Certified bond orders and charges of a C₁₂H₁₀ hydrocarbon with one square and one pentagon in the Pariser–Parr–Pople model

The molecule is C₁₂H₁₀, with the SMILES C=C1C(=C)C(=C2C=CC=C2)C1=C. Its 12 carbons, numbered in that order, have one π orbital each, and the 13 bonds are 1–2–3–4, 5–6–7–8–9–10, 11–12, 2–11, 3–5, 5–11 and 6–10. The Hamiltonian is H = −Σ tᵢⱼhᵢⱼ + U Σ nᵢ↑nᵢ↓ + Σ Vᵢⱼ(nᵢ − 1)(nⱼ − 1), where hᵢⱼ = Σσ (c†ᵢσ cⱼσ + h.c.) hops along a bond. The hopping tᵢⱼ is 2.6 eV on 1–2, 3–4, 5–6, 7–8, 9–10 and 11–12, and 2.2 eV on the other bonds, with U = 11.13 eV. The geometry is idealized as flat, with bonds of 1.4 Å, regular rings and radial bonds from the rings; 3–5–6–10 is trans. The last sum has each pair of atoms once. At r Å apart, Vᵢⱼ is the Mataga–Nishimoto form U/(1 + Ur/14.4) rounded to 0.01 eV, which at the shortest distances gives 5.35 eV at 1.40 Å, 4.40 eV at 1.98 Å and 4.05 eV at 2.265 Å.

Consider the lowest state of this finite lattice model with 12 π electrons and total spin S = Sᶻ = 0, or the equal mixture if there are several. We bound its expectation values of 12 local operators X, such as h₁₂, n₇, n₄↑n₄↓ and S₁·S₂. A bond's order is ⟨hᵢⱼ⟩/2.

Bounds are rounded outwards (lower ones down, upper ones up, after a tiny safety margin that can shift even round values). Ratios and percentages come from the printed numbers.

The Hückel levels are −5.807, −4.689, −2.600, −2.494, −1.723, −1.396, 0.495, 1.926, 2.600, 3.923, 4.020 and 5.745 eV, so 12 free electrons close a shell below a gap of 1.891 eV. Atom by atom, the frontier orbitals are (0.49, 0.26, −0.21, −0.38, 0.06, 0.38, 0.09, −0.28, −0.28, 0.09, −0.21, −0.38) at −1.396 eV and (0.15, −0.03, −0.09, 0.45, −0.49, 0.24, 0.26, −0.25, −0.25, 0.26, −0.09, 0.45) at 0.495 eV. A Lanczos vector of spin 0 over 853,776 determinants shows that the lowest singlet has ⟨H⟩ ≤ −22.8794 eV, against −19.7164 eV for the best determinant found, a correlation energy of 3.1630 eV. So that singlet's ⟨X⟩ lies between the least and greatest values over all moments that obey its ceiling on ⟨H⟩, make ⟨A†B⟩ a positive semidefinite matrix, and have ⟨A†Z⟩ = 0 for Z = Σnᵢ − 12 and the total Sᶻ and S⁺. They are also invariant under spin rotations and the symmetry (3↔11, 4↔12, 7↔10, 8↔9). A and B run over 1, cᵢσ, nᵢ, nᵢ↑nᵢ↓, cᵢ↑cᵢ↓ and the spins Sᵢ and the families below, together with adjoints, spin-rotated images and i ↔ j.

level | added | moments | ⟨H⟩ ≥ | room under the ceiling | room/correlation energy | seconds for all X
1 | nᵢ↓cᵢ↑ on the 12 atoms | 388 | −26.3429 | 3.4635 | 110% | 3.9
2 | c†ᵢσ cⱼσ′ and cᵢσ cⱼσ′ on the 13 bonds | 880 | −24.8949 | 2.0155 | 64% | 28
3 | Sᶻᵢcⱼ↑ + S⁻ᵢcⱼ↓ on the 13 bonds; nᵢcⱼ↑ on the 13 bonds | 1913 | −23.6164 | 0.7370 | 23% | 200
4 | stationarity conditions, ⟨[H, A†B]⟩ = 0, true of any eigenstate, for A and B of the form cᵢ↑ or nᵢ↓cᵢ↑ | 2046 | −23.6164 | 0.7370 | 23% | 240

Each end of each interval on ⟨X⟩ has its own verified certificate.

X | free electrons | level 1 | level 2 | level 3 | level 4 | symmetry-averaged trial state
h₁₂ | 1.780 | [−0.32, 2.01] | [0.17, 2.00] | [0.832, 1.932] | [0.833, 1.932] | 1.604
h₂₃ | 0.630 | [−0.35, 1.35] | [−0.06, 1.24] | [0.165, 1.013] | [0.165, 1.013] | 0.545
h₃₄ | 1.716 | [0.31, 1.99] | [0.60, 1.92] | [1.023, 1.830] | [1.023, 1.830] | 1.588
h₃₅ | 0.738 | [−0.32, 1.39] | [0.03, 1.30] | [0.242, 1.094] | [0.242, 1.094] | 0.588
h₅₆ | 1.369 | [−0.54, 2.00] | [−0.06, 1.90] | [0.565, 1.775] | [0.565, 1.770] | 1.438
h₁₂ − h₂₃ | 1.150 | [−1.36, 2.23] | [−0.84, 1.96] | [−0.035, 1.684] | [−0.035, 1.684] | 1.059
n₅ | 0.808 | [0.20, 1.75] | [0.39, 1.56] | [0.608, 1.309] | [0.745, 1.174] | 0.958
n₇ | 1.084 | [0.50, 1.55] | [0.63, 1.41] | [0.807, 1.257] | [0.902, 1.145] | 1.034
n₄↑n₄↓ | 0.198 | [−0.01, 0.53] | [−0.01, 0.40] | [0.017, 0.276] | [0.039, 0.225] | 0.122
n₇↑n₇↓ | 0.294 | [−0.01, 0.59] | [0.00, 0.45] | [0.042, 0.331] | [0.064, 0.281] | 0.168
S₁·S₂ | −0.297 | [−0.75, 0.75] | [−0.71, 0.15] | [−0.633, −0.174] | [−0.633, −0.174] | −0.467
S₂·S₃ | −0.037 | [−0.69, 0.69] | [−0.49, 0.23] | [−0.269, 0.087] | [−0.269, 0.087] | −0.060

No level proves that bond 1–2 has a higher order than 2–3, that the interaction lowers ⟨n₄↑n₄↓⟩, that the interaction lowers ⟨S₁·S₂⟩, that atom 7 has a negative π charge or that atom 5 has a positive π charge, as in the trial state. Subtracting level 4's intervals of h₁₂ and h₂₃ would give [−0.180, 1.767], 1.13 times as wide as bounding the difference itself. Stationarity narrows the intervals by 0% for S₁·S₂ up to 46% for n₇.

A worse trial state raises the ceiling. At level 3 the interval for h₂₃ then grows like this:

ceiling raised by | room | interval | width/√room
0 | 0.7370 | [0.165, 1.013] | 0.99
0.7 | 1.4370 | [−0.016, 1.147] | 0.97
2 | 2.7370 | [−0.258, 1.292] | 0.94
10 | 10.7370 | [−1.094, 1.415] | 0.77

From the first row to the third, the width goes as the room to the power 0.46, near the ½ expected if the least energy at fixed ⟨X⟩ is quadratic in ⟨X⟩.